The hyperfine ground state of a quantum dot with 48 nuclei

A spin 1/2, S₁, has H = Σ A S₁·I (model values, MHz) with 1 × ¹¹⁵In (I = 9/2, A = 60), 1 × ²⁷Al (I = 5/2, A = 40), 4 × ²⁷Al (I = 5/2, A = 30), 6 × ¹¹⁵In (I = 9/2, A = 15), 12 × ²⁷Al (I = 5/2, A = 10), 12 × ¹¹⁵In (I = 9/2, A = 8) and 12 × ¹¹⁵In (I = 9/2, A = 1). Bound the lowest energy E₀.

Bounds are rounded outwards (lower ones down, upper ones up), term by term in the sums for δ and for the coupled state. Errors come from the printed bounds.

E₀ is at least the sum of the minima of H's parts, and for spins a ≤ b a dot product lies between −a(b+1) and ab. Nucleus by nucleus, E₀ ≥ −60×(1/2)×(9/2 + 1) − 40×(1/2)×(5/2 + 1) − 4×30×(1/2)×(5/2 + 1) − 6×15×(1/2)×(9/2 + 1) − 12×10×(1/2)×(5/2 + 1) − 12×8×(1/2)×(9/2 + 1) − 12×1×(1/2)×(9/2 + 1) = −1199.5.

Call the groups' total spins S₂ to S₈. A star of bonds has no sign problem, so by Perron–Frobenius the ground state has each at its largest size, K = 9/2 for S₂, 5/2 for S₃, 4×5/2 = 10 for S₄, 6×9/2 = 27 for S₅, 12×5/2 = 30 for S₆, 12×9/2 = 54 for S₇ and 12×9/2 = 54 for S₈. Lieb–Mattis gives its total spin, S = |9/2 + 5/2 + 10 + 27 + 30 + 54 + 54 − 1/2| = 363/2. The collinear state gives E₀ ≤ −(1/2)×(60×9/2 + 40×5/2 + 30×10 + 15×27 + 10×30 + 8×54 + 1×54) = −930.5, and group by group E₀ ≥ −60×(1/2)×(9/2 + 1) − 40×(1/2)×(5/2 + 1) − 30×(1/2)×(10 + 1) − 15×(1/2)×(27 + 1) − 10×(1/2)×(30 + 1) − 8×(1/2)×(54 + 1) − 1×(1/2)×(54 + 1) = −1012.5.

Slice the couplings into nested layers, each with one coupling to a sum of spins S(…):
  20 S₁·S₂ ≥ −20×(1/2)×(9/2 + 1) = −55
  10 S₁·S(2,3) ≥ −10×(1/2)×(7 + 1) = −40
  15 S₁·S(2,3,4) ≥ −15×(1/2)×(17 + 1) = −135
  5 S₁·S(2,3,4,5) ≥ −5×(1/2)×(44 + 1) = −112.5
  2 S₁·S(2…6) ≥ −2×(1/2)×(74 + 1) = −75
  7 S₁·S(2…7) ≥ −7×(1/2)×(128 + 1) = −451.5
  S₁·S(2…8) ≥ −1×(1/2)×(182 + 1) = −91.5
So E₀ ≥ −960.5.

For spin 1/2 and A > 0 the ground state has every group up and the central spin down, mixed with single flip-flops. Its energy is −ΣAK/2 − δ, where the secular equation reads δ = Σ A²K/(2ΣAK + 2δ − A). Here 2ΣAK = 3722 and A²K = 60²×9/2 = 16200, 40²×5/2 = 4000, 30²×10 = 9000, 15²×27 = 6075, 10²×30 = 3000, 8²×54 = 3456, 1²×54 = 54. The right side falls with δ, so upper and lower bounds alternate, starting from half the largest A:
  δ ≤ 30 gives δ ≥ 16200/3722 + 4000/3742 + 9000/3752 + 6075/3767 + 3000/3772 + 3456/3774 + 54/3781 ≥ 4.35 + 1.06 + 2.39 + 1.61 + 0.79 + 0.91 + 0.01 = 11.12
  δ ≥ 11.12 gives δ ≤ 16200/3684.24 + 4000/3704.24 + 9000/3714.24 + 6075/3729.24 + 3000/3734.24 + 3456/3736.24 + 54/3743.24 ≤ 4.4 + 1.08 + 2.43 + 1.63 + 0.81 + 0.93 + 0.02 = 11.3
  δ ≤ 11.3 gives δ ≥ 16200/3684.6 + 4000/3704.6 + 9000/3714.6 + 6075/3729.6 + 3000/3734.6 + 3456/3736.6 + 54/3743.6 ≥ 4.396 + 1.079 + 2.422 + 1.628 + 0.803 + 0.924 + 0.014 = 11.266
  δ ≥ 11.266 gives δ ≤ 16200/3684.532 + 4000/3704.532 + 9000/3714.532 + 6075/3729.532 + 3000/3734.532 + 3456/3736.532 + 54/3743.532 ≤ 4.397 + 1.08 + 2.423 + 1.629 + 0.804 + 0.925 + 0.015 = 11.273
So E₀ ≥ −(3722/4 + 11.273) = −941.773, and E₀ ≤ −941.766.

From above, couple spins of sizes a and b to c (a ⊗ b → c), step by step. In a coupled state Sᵢ acts as gᵢS(X) (projection theorem), with g = 1 at first. Joining X to Y adds the energy G times the product S(X)·S(Y), where G = Σ A gᵢgⱼ over the bonds between them:
  Align S(2…7) to 128: g = 5/256 for spin 5/2, 9/256 for spin 9/2, 5/64 for spin 10, 27/128 for spin 27, 15/64 for spin 30 and 27/64 for spin 54.
  S₁ with S(2…7), 1/2 ⊗ 128 → 255/2: product (16383.75 − 0.75 − 16512)/2 = −64.5, G = 60×(9/256) + 40×(5/256) + 30×(5/64) + 15×(27/128) + 10×(15/64) + 8×(27/64) = 1807/128, energy < −910.558; g scales by (0.75 − 64.5)/16383.75 = −1/257 and 258/257.
  S(1…7) with S₈, 255/2 ⊗ 54 → 363/2: product (33123.75 − 16383.75 − 2970)/2 = 6885, G = 1×(−1/257) = −1/257, energy −6885/257.
So E₀ ≤ −910.558 − 6885/257 < −937.34, with S = 363/2.

Diagonalizing 8 states certifies −941.7710 ≤ E₀ ≤ −941.7709 MHz. Measured from the upper end, and relative to the 11.2709 that it gains below the collinear state, the errors are 2287% for nuclei, 628% for groups, 166% for layers, 0.019% for δ's lower bound on E₀ and 39% for the coupled state. At total Sᶻ = 363/2, ⟨Sᶻ⟩ ≈ −0.494 for S₁, 4.498 for S₂, 2.499 for S₃, 9.999 for S₄, 26.999 for S₅, 30.000 for S₆, 54.000 for S₇ and 54.000 for S₈, which add up to it apart from rounding.